Sum-rule bounds on the π polarizability of CH₂CHCHCHCHCHCHO

C₇H₈O is the planar all-trans zigzag CH₂–CH–CH–CH–CH–CH–CH–O, numbered 1 to 8 in that order. Its chain bonds lie in the yz plane at ±30° to +y, with the even atoms towards +z, and all its angles are 120°. It has C1–C2 = 1.35, C2–C3 = 1.45, C3–C4 = 1.36, C4–C5 = 1.45, C5–C6 = 1.36, C6–C7 = 1.47, C7–O8 = 1.22 and C–H = 1.09 Å. Ĥ is the Coulomb Hamiltonian of 8 π electrons (50 more are frozen) in 8 orbitals: π₁² π₂² π₃² π₄² of Hartree–Fock (RHF) in cc-pVDZ, and the 4 virtual π combinations closest to the STO-3G space. Its rounded integrals define a finite-basis problem, not the continuum one. Energies are in Eh, with totals counted from E(RHF) = −344.563 Eh. The Fock levels are π₁ −0.529 (44% on O8), π₂ −0.477 (27% on C3), π₃ −0.404, π₄ −0.303, π₅ 0.129 (20% on C3), π₆ 0.242 (23% on C7), π₇ 0.342 and π₈ 0.404. Percentages are uncertified weights of orbitals on atoms and, below, of vectors in excitations i → a of the RHF determinant (only the largest are listed).

ψ is the lowest of 1764 ¹A′ states (in Cs). An excited state n, at ω above it, has strength s = |⟨n|Y|ψ⟩|², where Y sums the electrons' coordinates. Bound α_yy = 2Σs/ω, and likewise α_zz, in atomic units, from the sums m_k = Σsωᵏ, which are expectation values in ψ, and a sharp floor under ω. Bounds are rounded outwards. Widths are taken from the printed bounds; other table entries, intermediate steps and diagnostics use unrounded values.

Y takes ψ into 1763 excited ¹A′ states, as 73% π₄ → π₅ and 6.9% π₃ → π₆. The lowest (22% π₄² → π₅²) has ω ≥ Δ = 0.274. Both ψ and Δ come from an untimed diagonalization, and are then verified. The sums are m₀ = 10.2741, m₁ = 3.49955, m₂ = 1.24664 and m₃ = 0.479678. Putting every ω at Δ gives Unsöld's α_yy ≤ 2m₀/Δ = 20.548/0.274 ≈ 75.0. The mean is a₁ = m₁/m₀ = 0.34062, so by convexity α_yy ≥ 20.548/0.34062 ≈ 60.3. With the variance b₁² = m₂/m₀ − a₁² ≈ 0.00532, the worst case is a 2×2 matrix with elements a₁, b₁ and a* that has one level at Δ. That needs a* = 0.274 + 0.00532/(0.34062 − 0.274) ≈ 0.354, so α_yy ≤ 20.548/(0.34062 − 0.00532/0.3538) ≈ 63.2. From m₃ the true element is a₂ ≈ 0.6673, and 20.548/(0.34062 − 0.00532/0.6673) ≈ 61.77 is a lower bound again. In general the sums through m_2k fix k Lanczos steps, and α_yy = 2m₀/(a₁ − b₁²/(a₂ − b₂²/…)). As the derivatives of 1/ω alternate in sign, this is too low when cut off after a_k (Gauss), and too high when closed by the a* that puts a pole at Δ (Radau):
k | a_k | b_k | a* | α_yy ≥ | ≤ | width/middle
1 | 0.3406 | 0.07291 | 0.3538 | 60.3 | 63.2 | 4.7%
2 | 0.6673 | 0.2625 | 0.4937 | 61.77 | 62.17 | 0.65%
3 | 1.010 | 0.3145 | 0.4655 | 61.939 | 61.992 | 0.086%
4 | 1.204 | 0.4400 | 0.5360 | 61.9560 | 61.9644 | 0.014%

The 4 steps take 10 ms. At k = 2, Gauss puts the rounded strengths 9.83 at 0.325 and 0.45 at 0.683, and Radau 3.40 at 0.274, 6.75 at 0.364 and 0.13 at 0.864. The uncertified spectrum's main lines are 7.05 at 0.316 (69% π₄ → π₅), 1.71 at 0.320 (19% π₂ → π₅) and 0.685 at 0.475 (30% π₄ → π₇). Radau's pole at Δ gives 40% of its bound, but the real level only 0.30% of α_yy. The upper side has 52% of the unrounded slack. The oscillator strengths sum to 2m₁ = 7.00, against 8 active electrons.

Z takes ψ into 1763 excited ¹A′ states, as 18% π₂ → π₈, 12% π₁ → π₈ and 11% π₃ → π₆. The lowest (22% π₄² → π₅²) has ω ≥ Δ = 0.274. Here m₀ = 2.144, so α_zz ≤ 4.288/0.274 ≈ 15.7, and then:
k | a_k | b_k | a* | α_zz ≥ | ≤ | width/middle
1 | 0.5490 | 0.1329 | 0.3383 | 7.81 | 8.64 | 10%
2 | 0.5416 | 0.2381 | 0.5529 | 8.30 | 8.43 | 1.6%
3 | 0.9460 | 0.3567 | 0.5976 | 8.369 | 8.393 | 0.29%

By each table's last row, the difference α_yy − α_zz lies in [53.5630, 53.5954], and its sign is settled at k = 1. At a frequency ν < 0.274, 2/ω becomes 1/(ω − ν) + 1/(ω + ν). At k = 4, the ν² coefficient of α_yy lies in [587.7, 589.2], and α_yy(ν) in:
ν | k = 1 | k = 2 | k = 4
0.082 | [64.0, 68.1] | [65.89, 66.59] | [66.185, 66.207]
0.16 | [77.4, 88.1] | [81.1, 83.9] | [82.02, 82.18]
0.25 | [130, 279] | [149, 219] | [157.1, 166.4]

Changing C3–C4 from 1.36 Å, with new orbitals:
C3–C4 | Δ | m₀ | a₁ | b₁ | α_yy at k = 1 | at k = 4
1.20 Å | 0.314 | 9.481 | 0.3637 | 0.0730 | [52.1, 54.1] | [53.4321, 53.4384]
1.50 Å | 0.243 | 10.84 | 0.3264 | 0.0770 | [66.4, 70.6] | [68.634, 68.648]
1.60 Å | 0.224 | 11.16 | 0.3194 | 0.0805 | [69.8, 75.1] | [72.578, 72.600]

So α_yy rises at each step from 1.20 Å to 1.60 Å.